Testing a local energy with a kink for a linear-plus-quadratic potential on the line

(a) A particle on the line has H = −d²/dx² + V with V = 4x² − |x|/4 (ħ²/2m = 1). E₀ is its lowest energy. It is claimed that ξ = exp(|x| − x²) has Hξ/ξ ≥ C = 1 for x ≠ 0, and hence that E₀ ≥ C. Check the argument and its conclusion.
(b) As in (a), with V = 4x² − 4|x|.

Bounds are rounded outwards (lower ones down, upper ones up). Gaps and percentages come from the rounded numbers as printed.

(a) The ground state has no node, so work among even states. By symmetry all formulas are written for x > 0.

With W = −ξ′/ξ = 2x − 1 and U = V + W′ − W²,
  W′ = 2 and W² = 4x² − 4x + 1
  U = 15x/4 + 1
  U − 1 = 15x/4 ≥ 0
so the premise is right. But W jumps from 1 to −1 at the origin, which adds −2δ(x) to U. The argument proves only H + 2δ(x) ≥ 1.

For real W(x), integrating ‖ψ′ + Wψ‖² by parts gives H = A†A + U, with A = d/dx + W and U = V + W′ − W² (W(0) = 0 leaves no boundary term). As A†A ≥ 0, E₀ ≥ inf U, and a number lies under U if the difference can be written with no negative term. With W = ax, U = (4 − a²)x² − x/4 + a, and inf U is largest near a = 1.94. For W = 19x/10,
  W′ = 19/10 and W² = 361x²/100
  U = 39x²/100 − x/4 + 19/10
  U − 37/20 = 39x²/100 − x/4 + 1/20 = (5/16)(x − 2/5)² + 31x²/400 ≥ 0
so E₀ ≥ 37/20 = 1.85. That exceeds C, so the conclusion happens to be true.

Upper bound. The mean energy of any trial state is at least E₀. The state ψ = e^(−a²x²/2) has ⟨xⁿ⁺²⟩/⟨xⁿ⟩ = (n + 1)/(2a²) and ⟨x⟩ = 1/(√π·a), and kinetic energy a²/2. So ⟨H⟩ = a²/2 + 2/a² − 1/(4√π·a), which has a minimum near a = 1.40, and a = 7/5 gives E₀ ≤ 49/50 + 50/49 − 5/(28√π) < 1.89967.

So 1.85000 ≤ E₀ ≤ 1.89967, a gap of 2.6% of the zero-point energy (1.90). Numerically (uncertified) E₀ ≈ 1.899599. On the same scale the lower bound misses it by 2.6%, and the upper by 0.0037%. C = 1 lies below the numerical E₀ by 47% of that scale.

(b) With W = −ξ′/ξ = 2x − 1 and U = V + W′ − W²,
  W′ = 2 and W² = 4x² − 4x + 1
  U = 1
so the premise is right. But W jumps from 1 to −1 at the origin, which adds −2δ(x) to U. The argument proves only H + 2δ(x) ≥ 1.

The state ψ = e^(−a²x²/2) has ⟨xⁿ⁺²⟩/⟨xⁿ⟩ = (n + 1)/(2a²) and ⟨x⟩ = 1/(√π·a), and kinetic energy a²/2. So ⟨H⟩ = a²/2 + 2/a² − 4/(√π·a), which has a minimum near a = 1.11, and a = 7/6 gives E₀ ≤ 49/72 + 72/49 − 24/(7√π) < 0.216. That is less than C, so the conclusion is false.

A valid lower bound. With W = ax, U = (4 − a²)x² − 4x + a, and inf U is largest near a = 1.05. For W = x,
  W′ = 1 and W² = x²
  U = 3x² − 4x + 1
  U + 1/3 = 3x² − 4x + 4/3 = 3(x − 2/3)² ≥ 0
so E₀ ≥ −1/3 > −0.334.

So −0.334 ≤ E₀ ≤ 0.216, a gap of 47% of the zero-point energy (1.18). Numerically (uncertified) E₀ ≈ 0.1847. On the same scale the lower bound misses it by 44%, and the upper by 2.7%. C = 1 lies above the numerical E₀ by 69% of that scale.